Three-index inequalities that P, Q and G leave violated

Example 1: the molecule C₂H₅BO (SMILES B=COC), in the valence orbitals of 6-31G

The molecule C₂H₅BO (SMILES B=COC, with its heavy atoms numbered from the left). Its nuclei are fixed at these points, in Å:
B 0.591 1.64 0
C2 −0.522 0.803 0
O −0.681 −0.572 0
C4 0.526 −1.28 0
H5 1.455 2.392 0
H6 −1.507 1.268 0
H7 0.273 −2.339 0
H8 1.124 −1.041 −0.889
H9 1.124 −1.041 0.889
We keep 22 electrons in 21 localized RHF/6-31G valence orbitals, freeze 8 core electrons and leave out everything beyond the span of the intrinsic atomic orbitals (built on a minimal ANO-RCC basis). Filled in Hartree–Fock: 1 = σ(B–C2), 2 = πz(B–C2), 3 = σ(B–H5), 4 = σ(C2–O), 5 = σ(C2–H6), 6 = sp(O), 7 = pz(O), 8 = σ(O–C4), 9 = σ(C4–H7), 10 = σ(C4–H8), 11 = σ(C4–H9). Empty: 12 = p(B), 13 = σ*(B–C2), 14 = πz*(B–C2), 15 = σ*(B–H5), 16 = σ*(C2–O), 17 = σ*(C2–H6), 18 = σ*(O–C4), 19 = σ*(C4–H7), 20 = σ*(C4–H8), 21 = σ*(C4–H9).

H is the Hamiltonian in these orbitals, defined by its integrals rounded to doubles, and E₀ is its lowest singlet energy, in this finite basis and not the continuum. Energies are in millihartree, measured from the Hartree–Fock energy, rounded to −178.00452 hartree. Hartree–Fock means the solution that our iterations reach, which need not be the lowest. Bounds are proved, rounding errors included, and other numbers are only computed. The bounds are rounded outwards, and the windows between them come from the printed numbers. A solve can stop short of its optimum, usually by under 0.1 millihartree, so two solves of the same program can differ slightly.

A lower bound L comes from a semidefinite program that writes H − L as a sum of squares, plus terms that vanish at this electron number and spin. The P, Q and G conditions supply the squares O†O in which O is a sum of terms a_p a_q (P), of terms a†_p a†_q (Q), or of terms a†_p a_q and a constant (G). The T2′ condition supplies (C + u)†(C + u) + (C + v)(C + v)†, whose three-body parts cancel. Here C is a sum of cubic terms a†_p a_q a_r, and u and v are sums of single annihilators. The T1 condition supplies C†C + CC† with C a sum of terms a_p a_q a_r. For a singlet, T1 and T2′ each split by the spin of C, into a doublet and a quartet part. The quartet part of T2′ has no u or v, so it is plain T2. The dual program minimizes the energy over one- and two-electron density matrices that give the vanishing terms a zero mean and no allowed square a negative one. No real state need have these relaxed density matrices. A square's mean is a quadratic form in its coefficients, so each condition says that this form's matrix has no negative eigenvalue. To write it, we normal-order the terms with respect to Hartree–Fock, and count distinct products of spin-orbital operators as orthonormal.

An upper bound comes from a trial state, for which we try two or more choices of orbitals and starting point, suggested by a rough solve with the whole T2′ doublet, and keep the most promising. Apart from the bound, we compute the state's second-order perturbation correction, from a random sample of its terms if there are too many to sum.

A selected-CI trial state of about 500,000 determinants in localized orbitals gives E₀ ≤ −227.8, and second-order perturbation theory would lower its energy by 0.71. P, Q and G give E₀ ≥ −311.3, so the window between the bounds is 83.5 wide.

We show by hand that no state has the relaxed density matrices of P, Q and G. Any C that is cubic in creators and annihilators has {C†, C} = C†C + CC† ≥ 0, and this anticommutator is at most a two-electron operator. To find short C that violate it, we take the terms that weigh most in the lowest eigenvectors of the T1 and T2 matrices, up to 900 for each spin and symmetry, and run a beam search over sums of up to four of them. Here are a few, picked for both violation and variety, with their coefficients rounded to integers. Spin orbitals are written as an orbital's number and a spin, n is a†a, and means are in thousandths. Everything is real, so ⟨{B†, A}⟩ = ⟨{A†, B}⟩.

Inequality 1 is of type T1, on 2 = πz(B–C2), 7 = pz(O) and 14 = πz*(B–C2).
Let C = a14↑ a7↑ a2↑.
{C†, C} = 1 − n2↑ − n7↑ − n14↑ + n2↑ n7↑ + n2↑ n14↑ + n7↑ n14↑
operator | trial state | relaxed
n2↑ | 963.7 | 942.7
n7↑ | 993.8 | 979.9
n14↑ | 40.2 | 48.6
n2↑ n7↑ | 957.6 | 925.7
n2↑ n14↑ | 7.2 | 5.8
n7↑ n14↑ | 35.8 | 34.5
At the relaxed density matrices:
⟨{C†, C}⟩ = 1000 − 942.7 − 979.9 − 48.6 + 925.7 + 5.8 + 34.5 = −5.2
That is negative, where the trial state gives 2.9. Imposing T1 on this triple of orbitals, with every choice of spins, raises the lower bound by 0.14.

Inequality 2 is of type T1, on 3 = σ(B–H5), 12 = p(B) and 15 = σ*(B–H5).
Let C = a12↑ a3↑ a15↓.
{C†, C} = 1 − n3↑ − n12↑ − n15↓ + n3↑ n12↑ + n3↑ n15↓ + n12↑ n15↓
operator | trial state | relaxed
n3↑ | 988.8 | 982.5
n12↑ | 7.3 | 38.7
n15↓ | 9.1 | 14.2
n3↑ n12↑ | 5.2 | 26.3
n3↑ n15↓ | 1.3 | 1.2
n12↑ n15↓ | 0.1 | 4.3
At the relaxed density matrices:
⟨{C†, C}⟩ = 1000 − 982.5 − 38.7 − 14.2 + 26.3 + 1.2 + 4.3 = −3.6
That is negative, where the trial state gives 1.4. Imposing T1 on this triple of orbitals, with every choice of spins, raises the lower bound by 0.45.

Inequality 3 is of type T2, on 2 = πz(B–C2), 3 = σ(B–H5) and 15 = σ*(B–H5).
Let A = a†2↓ a15↑ a3↑ and B = a†3↓ a15↑ a2↑.
{A†, A} = n2↓ + n3↑ n15↑ − n2↓ n3↑ − n2↓ n15↑
{B†, B} = n3↓ + n2↑ n15↑ − n2↑ n3↓ − n3↓ n15↑
{A†, B} = −a†3↑ a†3↓ a2↓ a2↑
operator | trial state | relaxed
n2↓ | 963.74 | 942.72
n3↑ n15↑ | 1.30 | 1.44
n2↓ n3↑ | 953.59 | 936.11
n2↓ n15↑ | 8.29 | 10.23
a†3↑ a†3↓ a2↓ a2↑ | 3.60 | 8.58
n3↓ | 988.76 | 982.55
n2↑ n15↑ | 8.11 | 8.46
n2↑ n3↓ | 953.59 | 936.11
n3↓ n15↑ | 1.31 | 1.25
At the relaxed density matrices:
⟨{A†, A}⟩ = 942.72 + 1.44 − 936.11 − 10.23 = −2.18
⟨{B†, B}⟩ = 982.55 + 8.46 − 936.11 − 1.25 = 53.65
⟨{A†, B}⟩ = −8.58
Take C = 5A + B. Then ⟨{C†, C}⟩ = −25·2.18 + 53.65 − 10·8.58 = −86.65.
That is negative, where the trial state gives 84.97. Imposing T2′ on these triples of orbitals, with every choice of spins and any u and v, raises the lower bound by 0.10.

Inequality 4 is of type T2, on 1 = σ(B–C2), 3 = σ(B–H5) and 12 = p(B).
Let A = a†3↓ a12↑ a3↑ and B = a†12↓ a3↑ a1↑.
{A†, A} = n3↓ + n3↑ n12↑ − n3↑ n3↓ − n3↓ n12↑
{B†, B} = n12↓ + n1↑ n3↑ − n1↑ n12↓ − n3↑ n12↓
{A†, B} = a†12↑ a†12↓ a3↓ a1↑
operator | trial state | relaxed
n3↓ | 988.76 | 982.55
n3↑ n12↑ | 5.18 | 26.34
n3↑ n3↓ | 986.53 | 981.53
n3↓ n12↑ | 5.29 | 26.74
a†12↑ a†12↓ a3↓ a1↑ | −23.73 | −53.36
n12↓ | 7.27 | 38.65
n1↑ n3↑ | 977.48 | 974.12
n1↑ n12↓ | 5.43 | 27.85
n3↑ n12↓ | 5.29 | 26.74
At the relaxed density matrices:
⟨{A†, A}⟩ = 982.55 + 26.34 − 981.53 − 26.74 = 0.62
⟨{B†, B}⟩ = 38.65 + 974.12 − 27.85 − 26.74 = 958.18
⟨{A†, B}⟩ = −53.36
Take C = 15A + B. Then ⟨{C†, C}⟩ = 225·0.62 + 958.18 − 30·53.36 = −503.12.
That is negative, where the trial state gives 739.13. Imposing T2′ on these triples of orbitals, with every choice of spins and any u and v, raises the lower bound by 0.20.

Inequality 5 is of type T2, on 1 = σ(B–C2), 2 = πz(B–C2), 3 = σ(B–H5), 13 = σ*(B–C2) and 14 = πz*(B–C2).
Let A = a†3↑ a13↑ a1↑, B = a†1↓ a3↓ a13↑ and D = a†2↓ a14↓ a1↑.
{A†, A} = n3↑ − n1↑ n3↑ + n1↑ n13↑ − n3↑ n13↑
{B†, B} = n1↓ − n1↓ n13↑ + n3↓ n13↑ − n1↓ n3↓
{D†, D} = n2↓ − n1↑ n2↓ + n1↑ n14↓ − n2↓ n14↓
{A†, B} = −a†1↑ a†1↓ a3↓ a3↑
{A†, D} = a†13↑ a†2↓ a14↓ a3↑
{B†, D} = 0
operator | trial state | relaxed
n3↑ | 988.76 | 982.55
n1↑ n3↑ | 977.48 | 974.12
n1↑ n13↑ | 2.56 | 1.88
n3↑ n13↑ | 8.99 | 9.79
a†1↑ a†1↓ a3↓ a3↑ | 1.85 | 3.32
a†13↑ a†2↓ a14↓ a3↑ | −2.74 | −6.56
n1↓ | 988.50 | 982.38
n1↓ n13↑ | 6.11 | 5.23
n3↓ n13↑ | 9.17 | 9.89
n1↓ n3↓ | 977.48 | 974.12
n2↓ | 963.74 | 942.72
n1↑ n2↓ | 956.34 | 936.18
n1↑ n14↓ | 36.60 | 38.52
n2↓ n14↓ | 7.16 | 5.83
At the relaxed density matrices:
⟨{A†, A}⟩ = 982.55 − 974.12 + 1.88 − 9.79 = 0.52
⟨{B†, B}⟩ = 982.38 − 5.23 + 9.89 − 974.12 = 12.92
⟨{D†, D}⟩ = 942.72 − 936.18 + 38.52 − 5.83 = 39.23
⟨{A†, B}⟩ = −3.32
⟨{A†, D}⟩ = −6.56
Take C = 5A + B + D. Then ⟨{C†, C}⟩ = 25·0.52 + 12.92 + 39.23 − 10·3.32 − 10·6.56 = −33.65.
That is negative, where the trial state gives 126.27. Imposing T2′ on these triples of orbitals, with every choice of spins and any u and v, raises the lower bound by 0.07.

Inequality 6 is of type T2, on 1 = σ(B–C2), 2 = πz(B–C2), 3 = σ(B–H5), 14 = πz*(B–C2) and 15 = σ*(B–H5).
Let A = a†1↓ a3↓ a15↑, B = a†3↑ a15↑ a1↑ and D = a†2↓ a3↓ a14↑.
{A†, A} = n1↓ − n1↓ n15↑ + n3↓ n15↑ − n1↓ n3↓
{B†, B} = n3↑ − n1↑ n3↑ + n1↑ n15↑ − n3↑ n15↑
{D†, D} = n2↓ − n2↓ n14↑ + n3↓ n14↑ − n2↓ n3↓
{A†, B} = −a†3↑ a†3↓ a1↓ a1↑
{A†, D} = −a†15↑ a†2↓ a1↓ a14↑
{B†, D} = 0
operator | trial state | relaxed
n1↓ | 988.50 | 982.38
n1↓ n15↑ | 8.78 | 9.38
n3↓ n15↑ | 1.31 | 1.25
n1↓ n3↓ | 977.48 | 974.12
a†3↑ a†3↓ a1↓ a1↑ | 1.85 | 3.32
a†15↑ a†2↓ a1↓ a14↑ | −1.72 | −3.53
n3↑ | 988.76 | 982.55
n1↑ n3↑ | 977.48 | 974.12
n1↑ n15↑ | 8.48 | 9.26
n3↑ n15↑ | 1.30 | 1.44
n2↓ | 963.74 | 942.72
n2↓ n14↑ | 11.78 | 12.37
n3↓ n14↑ | 39.28 | 37.66
n2↓ n3↓ | 953.11 | 934.48
At the relaxed density matrices:
⟨{A†, A}⟩ = 982.38 − 9.38 + 1.25 − 974.12 = 0.13
⟨{B†, B}⟩ = 982.55 − 974.12 + 9.26 − 1.44 = 16.25
⟨{D†, D}⟩ = 942.72 − 12.37 + 37.66 − 934.48 = 33.53
⟨{A†, B}⟩ = −3.32
⟨{A†, D}⟩ = 3.53
Take C = 8A + 2B − D. Then ⟨{C†, C}⟩ = 64·0.13 + 4·16.25 + 33.53 − 32·3.32 − 16·3.53 = −55.87.
That is negative, where the trial state gives 252.45. Imposing T2′ on these triples of orbitals, with every choice of spins and any u and v, raises the lower bound by 0.06.

Now we try longer operators. For each condition below we find the lowest eigenvector of its whole matrix at the relaxed density matrices of P, Q and G. We rank its cubic terms by their squared coefficient times their diagonal element's height above that eigenvalue. We take the highest, with every choice of spins on the same orbitals, and impose the condition on those alone, with any u and v for T2′. The eigenvalues are those of that smaller matrix, in thousandths. A negative eigenvalue is a violation, and any above −0.05 is shown as 0.

T1 quartet:
cubic terms | lowest eigenvalue | fifth | E₀ ≥ | gain
10 | −6.5 | 0 | −311.1 | 0.2
30 | −7.5 | 0 | −310.8 | 0.5
100 | −8.2 | −1.2 | −310.3 | 1.0
300 | −8.6 | −2.5 | −309.1 | 2.2
1330 (all) | −8.7 | −6.4 | −298.7 | 12.6

T2 quartet:
cubic terms | lowest eigenvalue | fifth | E₀ ≥ | gain
10 | −2.9 | 0 | −311.2 | 0.1
30 | −8.5 | 0 | −310.6 | 0.7
100 | −11.5 | −3.1 | −309.1 | 2.2
300 | −13.2 | −4.2 | −307.4 | 3.9
1000 | −14.1 | −6.7 | −301.7 | 9.6
4410 (all) | −14.3 | −11.4 | −273.9 | 37.4

T2′ doublet:
cubic terms | lowest eigenvalue | fifth | E₀ ≥ | gain
17 | 0 | 0 | −311.3 | 0.0
50 | −16.3 | −0.2 | −310.0 | 1.3
167 | −28.8 | −4.5 | −306.7 | 4.6
471 | −36.4 | −7.6 | −302.5 | 8.8
1515 | −41.7 | −15.1 | −289.4 | 21.9
4121 | −44.1 | −22.6 | −271.0 | 40.3
9261 (all) | −44.3 | −36.3 | −230.9 | 80.4

Example 2: the anion C₂H₃O⁻ (SMILES C[C-]=O), in the valence orbitals of 6-31G

The definitions and methods carry over from above, with every symbol now referring to this example.

The anion C₂H₃O⁻ (SMILES C[C-]=O, with its heavy atoms numbered from the left). Its nuclei are fixed at these points, in Å:
C1 −0.119 −1.17 0
C2 0.6 0.3 0
O −0.262 1.227 0
H4 0.216 −1.725 0.884
H5 0.216 −1.725 −0.884
H6 −1.22 −1.147 0
We keep 18 electrons in 15 localized RHF/6-31G valence orbitals, freeze 6 core electrons and leave out everything beyond the span of the intrinsic atomic orbitals (built on a minimal ANO-RCC basis). Filled in Hartree–Fock: 1 = σ(C1–C2), 2 = σ(C1–H4), 3 = σ(C1–H5), 4 = σ(C1–H6), 5 = sp(C2), 6 = σ(C2–O), 7 = πz(C2–O), 8 = sp(O), 9 = p(O). Empty: 10 = σ*(C1–C2), 11 = σ*(C1–H4), 12 = σ*(C1–H5), 13 = σ*(C1–H6), 14 = σ*(C2–O), 15 = πz*(C2–O).

Energies are in millihartree, measured from the Hartree–Fock energy, rounded to −152.17182 hartree.

A selected-CI trial state of about 1 million determinants in localized orbitals gives E₀ ≤ −164.8, and second-order perturbation theory would lower its energy by 0.01. P, Q and G give E₀ ≥ −210.1, so the window between the bounds is 45.3 wide.

Inequality 1 is of type T2, on 4 = σ(C1–H6), 13 = σ*(C1–H6) and 15 = πz*(C2–O).
Let C = a†15↓ a13↑ a4↑.
{C†, C} = n15↓ + n4↑ n13↑ − n4↑ n15↓ − n13↑ n15↓
operator | trial state | relaxed
n15↓ | 38.2 | 61.2
n4↑ n13↑ | 1.9 | 1.8
n4↑ n15↓ | 37.7 | 54.9
n13↑ n15↓ | 0.6 | 10.6
At the relaxed density matrices:
⟨{C†, C}⟩ = 61.2 + 1.8 − 54.9 − 10.6 = −2.5
That is negative, where the trial state gives 1.8. Imposing T2′ on this triple of orbitals, with every choice of spins and any u and v, raises the lower bound by 0.06.

Inequality 2 is of type T2, on 3 = σ(C1–H5), 12 = σ*(C1–H5) and 15 = πz*(C2–O).
Let C = a†15↓ a12↑ a3↑.
{C†, C} = n15↓ + n3↑ n12↑ − n3↑ n15↓ − n12↑ n15↓
operator | trial state | relaxed
n15↓ | 38.22 | 61.23
n3↑ n12↑ | 1.70 | 1.91
n3↑ n15↓ | 37.73 | 55.81
n12↑ n15↓ | 0.66 | 8.82
At the relaxed density matrices:
⟨{C†, C}⟩ = 61.23 + 1.91 − 55.81 − 8.82 = −1.49
That is negative, where the trial state gives 1.53. Imposing T2′ on this triple of orbitals, with every choice of spins and any u and v, raises the lower bound by 0.02.

Inequality 3 is of type T2, on 4 = σ(C1–H6), 13 = σ*(C1–H6) and 15 = πz*(C2–O).
Let A = a†15↓ a4↓ a13↑ and B = a†15↑ a13↑ a4↑.
{A†, A} = n15↓ + n4↓ n13↑ − n13↑ n15↓ − n4↓ n15↓
{B†, B} = n15↑ + n4↑ n13↑ − n4↑ n15↑ − n13↑ n15↑
{A†, B} = −a†15↑ a†4↓ a15↓ a4↑
operator | trial state | relaxed
n15↓ | 38.22 | 61.23
n4↓ n13↑ | 2.91 | 2.54
n13↑ n15↓ | 0.60 | 10.58
n4↓ n15↓ | 37.72 | 53.15
a†15↑ a†4↓ a15↓ a4↑ | −0.01 | 1.77
n15↑ | 38.22 | 61.23
n4↑ n13↑ | 1.94 | 1.80
n4↑ n15↑ | 37.72 | 53.15
n13↑ n15↑ | 0.54 | 8.96
At the relaxed density matrices:
⟨{A†, A}⟩ = 61.23 + 2.54 − 10.58 − 53.15 = 0.04
⟨{B†, B}⟩ = 61.23 + 1.80 − 53.15 − 8.96 = 0.92
⟨{A†, B}⟩ = −1.77
Take C = A + B. Then ⟨{C†, C}⟩ = 0.04 + 0.92 − 2·1.77 = −2.58.
That is negative, where the trial state gives 4.73. Imposing T2′ on these triples of orbitals, with every choice of spins and any u and v, raises the lower bound by 0.06.

Inequality 4 is of type T1, on 1 = σ(C1–C2), 5 = sp(C2), 9 = p(O) and 10 = σ*(C1–C2).
Let A = a10↑ a5↑ a1↑ and B = a10↑ a9↑ a1↑.
{A†, A} = 1 − n1↑ − n5↑ − n10↑ + n1↑ n5↑ + n1↑ n10↑ + n5↑ n10↑
{B†, B} = 1 − n1↑ − n9↑ − n10↑ + n1↑ n9↑ + n1↑ n10↑ + n9↑ n10↑
{A†, B} = −a†5↑ a9↑ + n1↑ a†5↑ a9↑ + n10↑ a†5↑ a9↑
operator | trial state | relaxed
n1↑ | 986.14 | 979.22
n5↑ | 988.75 | 977.60
n10↑ | 19.01 | 22.80
n1↑ n5↑ | 975.16 | 962.29
n1↑ n10↑ | 7.38 | 3.30
n5↑ n10↑ | 16.64 | 14.44
a†5↑ a9↑ | 3.33 | 7.05
n1↑ a†5↑ a9↑ | 3.26 | 6.12
n10↑ a†5↑ a9↑ | 1.37 | 2.64
n9↑ | 995.29 | 989.48
n1↑ n9↑ | 981.47 | 972.99
n9↑ n10↑ | 15.31 | 15.78
At the relaxed density matrices:
⟨{A†, A}⟩ = 1000 − 979.22 − 977.60 − 22.80 + 962.29 + 3.30 + 14.44 = 0.41
⟨{B†, B}⟩ = 1000 − 979.22 − 989.48 − 22.80 + 972.99 + 3.30 + 15.78 = 0.57
⟨{A†, B}⟩ = −7.05 + 6.12 + 2.64 = 1.71
Take C = A − B. Then ⟨{C†, C}⟩ = 0.41 + 0.57 − 2·1.71 = −2.44.
That is negative, where the trial state gives 6.40. Imposing T1 on these triples of orbitals, with every choice of spins, raises the lower bound by 0.03.

Inequality 5 is of type T1, on 5 = sp(C2), 7 = πz(C2–O), 10 = σ*(C1–C2) and 15 = πz*(C2–O).
Let A = a15↑ a5↑ a15↓, B = a10↑ a5↑ a10↓ and D = a7↑ a5↑ a7↓.
{A†, A} = 1 − n5↑ − n15↑ − n15↓ + n5↑ n15↑ + n5↑ n15↓ + n15↑ n15↓
{B†, B} = 1 − n5↑ − n10↑ − n10↓ + n5↑ n10↑ + n5↑ n10↓ + n10↑ n10↓
{D†, D} = 1 − n5↑ − n7↑ − n7↓ + n5↑ n7↑ + n5↑ n7↓ + n7↑ n7↓
{A†, B} = a†15↑ a†15↓ a10↓ a10↑
{A†, D} = a†15↑ a†15↓ a7↓ a7↑
{B†, D} = a†10↑ a†10↓ a7↓ a7↑
operator | trial state | relaxed
n5↑ | 988.75 | 977.60
n15↑ | 38.22 | 61.23
n15↓ | 38.22 | 61.23
n5↑ n15↑ | 30.87 | 42.44
n5↑ n15↓ | 31.28 | 44.41
n15↑ n15↓ | 26.20 | 33.13
a†15↑ a†15↓ a10↓ a10↑ | 3.77 | 5.21
a†15↑ a†15↓ a7↓ a7↑ | −129.79 | −139.69
n10↑ | 19.01 | 22.80
n10↓ | 19.01 | 22.80
n5↑ n10↑ | 16.64 | 14.44
n5↑ n10↓ | 16.81 | 13.76
n10↑ n10↓ | 11.24 | 17.43
a†10↑ a†10↓ a7↓ a7↑ | −2.88 | 3.06
n7↑ | 969.37 | 963.53
n7↓ | 969.37 | 963.53
n5↑ n7↑ | 958.82 | 945.12
n5↑ n7↓ | 958.77 | 946.21
n7↑ n7↓ | 957.87 | 950.69
At the relaxed density matrices:
⟨{A†, A}⟩ = 1000 − 977.60 − 61.23 − 61.23 + 42.44 + 44.41 + 33.13 = 19.92
⟨{B†, B}⟩ = 1000 − 977.60 − 22.80 − 22.80 + 14.44 + 13.76 + 17.43 = 22.43
⟨{D†, D}⟩ = 1000 − 977.60 − 963.53 − 963.53 + 945.12 + 946.21 + 950.69 = 937.36
⟨{A†, B}⟩ = 5.21
⟨{A†, D}⟩ = −139.69
⟨{B†, D}⟩ = 3.06
Take C = 15A − 3B + 2D. Then ⟨{C†, C}⟩ = 225·19.92 + 9·22.43 + 4·937.36 − 90·5.21 − 60·139.69 − 12·3.06 = −453.71.
That is negative, where the trial state gives 1072.02. Imposing T1 on these triples of orbitals, with every choice of spins, raises the lower bound by 0.03.

Inequality 6 is of type T1, on 1 = σ(C1–C2), 2 = σ(C1–H4), 3 = σ(C1–H5), 11 = σ*(C1–H4), 12 = σ*(C1–H5) and 13 = σ*(C1–H6).
Let A = a12↑ a3↑ a1↓, B = a11↑ a2↑ a1↓ and D = a12↑ a11↑ a13↓.
{A†, A} = 1 − n3↑ − n12↑ − n1↓ + n3↑ n12↑ + n1↓ n3↑ + n1↓ n12↑
{B†, B} = 1 − n2↑ − n11↑ − n1↓ + n2↑ n11↑ + n1↓ n2↑ + n1↓ n11↑
{D†, D} = 1 − n11↑ − n12↑ − n13↓ + n11↑ n12↑ + n11↑ n13↓ + n12↑ n13↓
{A†, B} = a†3↑ a†12↑ a11↑ a2↑
{A†, D} = a†3↑ a†1↓ a13↓ a11↑
{B†, D} = −a†2↑ a†1↓ a13↓ a12↑
operator | trial state | relaxed
n3↑ | 988.59 | 984.56
n12↑ | 11.78 | 16.97
n1↓ | 986.14 | 979.22
n3↑ n12↑ | 1.70 | 1.91
n1↓ n3↑ | 975.74 | 970.49
n1↓ n12↑ | 10.87 | 8.57
a†3↑ a†12↑ a11↑ a2↑ | −0.24 | 0.07
a†3↑ a†1↓ a13↓ a11↑ | 5.74 | 31.55
n2↑ | 988.59 | 984.56
n11↑ | 11.78 | 16.97
n2↑ n11↑ | 1.70 | 1.91
n1↓ n2↑ | 975.74 | 970.49
n1↓ n11↑ | 10.87 | 8.57
a†2↑ a†1↓ a13↓ a12↑ | 5.74 | 31.55
n13↓ | 11.96 | 16.96
n11↑ n12↑ | 0.19 | 7.03
n11↑ n13↓ | 0.76 | 7.30
n12↑ n13↓ | 0.76 | 7.30
At the relaxed density matrices:
⟨{A†, A}⟩ = 1000 − 984.56 − 16.97 − 979.22 + 1.91 + 970.49 + 8.57 = 0.22
⟨{B†, B}⟩ = 1000 − 984.56 − 16.97 − 979.22 + 1.91 + 970.49 + 8.57 = 0.22
⟨{D†, D}⟩ = 1000 − 16.97 − 16.97 − 16.96 + 7.03 + 7.30 + 7.30 = 970.73
⟨{A†, B}⟩ = 0.07
⟨{A†, D}⟩ = 31.55
⟨{B†, D}⟩ = −31.55
Take C = 15A − 15B − D. Then ⟨{C†, C}⟩ = 225·0.22 + 225·0.22 + 970.73 − 450·0.07 − 30·31.55 − 30·31.55 = −854.77.
That is negative, where the trial state gives 1539.79. Imposing T1 on these triples of orbitals, with every choice of spins, raises the lower bound by 0.48.

Inequality 7 is of type T2, on 2 = σ(C1–H4), 4 = σ(C1–H6), 12 = σ*(C1–H5), 13 = σ*(C1–H6) and 15 = πz*(C2–O).
Let A = a†15↓ a13↓ a4↑, B = a†15↑ a13↑ a4↑, D = a†15↓ a4↓ a13↑ and F = a†12↓ a13↓ a2↑.
{A†, A} = n15↓ + n4↑ n13↓ − n4↑ n15↓ − n13↓ n15↓
{B†, B} = n15↑ + n4↑ n13↑ − n4↑ n15↑ − n13↑ n15↑
{D†, D} = n15↓ + n4↓ n13↑ − n13↑ n15↓ − n4↓ n15↓
{F†, F} = n12↓ − n2↑ n12↓ + n2↑ n13↓ − n12↓ n13↓
{A†, B} = a†15↑ a†13↓ a15↓ a13↑
{A†, D} = a†4↑ a†13↓ a4↓ a13↑
{A†, F} = −a†4↑ a†12↓ a15↓ a2↑
{B†, D} = −a†4↑ a†15↓ a4↓ a15↑
{B†, F} = 0
{D†, F} = 0
operator | trial state | relaxed
n15↓ | 38.22 | 61.23
n4↑ n13↓ | 2.91 | 2.54
n4↑ n15↓ | 37.72 | 54.92
n13↓ n15↓ | 0.54 | 8.96
a†15↑ a†13↓ a15↓ a13↑ | 0.06 | 1.62
a†4↑ a†13↓ a4↓ a13↑ | 0.97 | 0.75
a†4↑ a†12↓ a15↓ a2↑ | 0.01 | −1.11
n15↑ | 38.22 | 61.23
n4↑ n13↑ | 1.94 | 1.80
n4↑ n15↑ | 37.72 | 53.15
n13↑ n15↑ | 0.54 | 8.96
a†4↑ a†15↓ a4↓ a15↑ | −0.01 | 1.77
n4↓ n13↑ | 2.91 | 2.54
n13↑ n15↓ | 0.60 | 10.58
n4↓ n15↓ | 37.72 | 53.15
n12↓ | 11.78 | 16.97
n2↑ n12↓ | 11.10 | 10.35
n2↑ n13↓ | 11.26 | 10.29
n12↓ n13↓ | 0.19 | 7.07
At the relaxed density matrices:
⟨{A†, A}⟩ = 61.23 + 2.54 − 54.92 − 8.96 = −0.11
⟨{B†, B}⟩ = 61.23 + 1.80 − 53.15 − 8.96 = 0.92
⟨{D†, D}⟩ = 61.23 + 2.54 − 10.58 − 53.15 = 0.04
⟨{F†, F}⟩ = 16.97 − 10.35 + 10.29 − 7.07 = 9.84
⟨{A†, B}⟩ = 1.62
⟨{A†, D}⟩ = 0.75
⟨{A†, F}⟩ = 1.11
⟨{B†, D}⟩ = −1.77
Take C = 6A − 6B − 6D − F. Then ⟨{C†, C}⟩ = −36·0.11 + 36·0.92 + 36·0.04 + 9.84 − 72·1.62 − 72·0.75 − 12·1.11 − 72·1.77 = −270.96.
That is negative, where the trial state gives 211.31. Imposing T2′ on these triples of orbitals, with every choice of spins and any u and v, raises the lower bound by 0.06.

Now we try longer operators.

T2′ doublet:
cubic terms | lowest eigenvalue | fifth | E₀ ≥ | gain
17 | −5.7 | 0 | −209.6 | 0.5
51 | −15.8 | −0.9 | −207.1 | 3.0
149 | −23.7 | −5.4 | −201.8 | 8.3
447 | −29.0 | −11.7 | −191.1 | 19.0
1365 | −31.4 | −17.1 | −176.2 | 33.9
3375 (all) | −31.8 | −24.4 | −166.1 | 44.0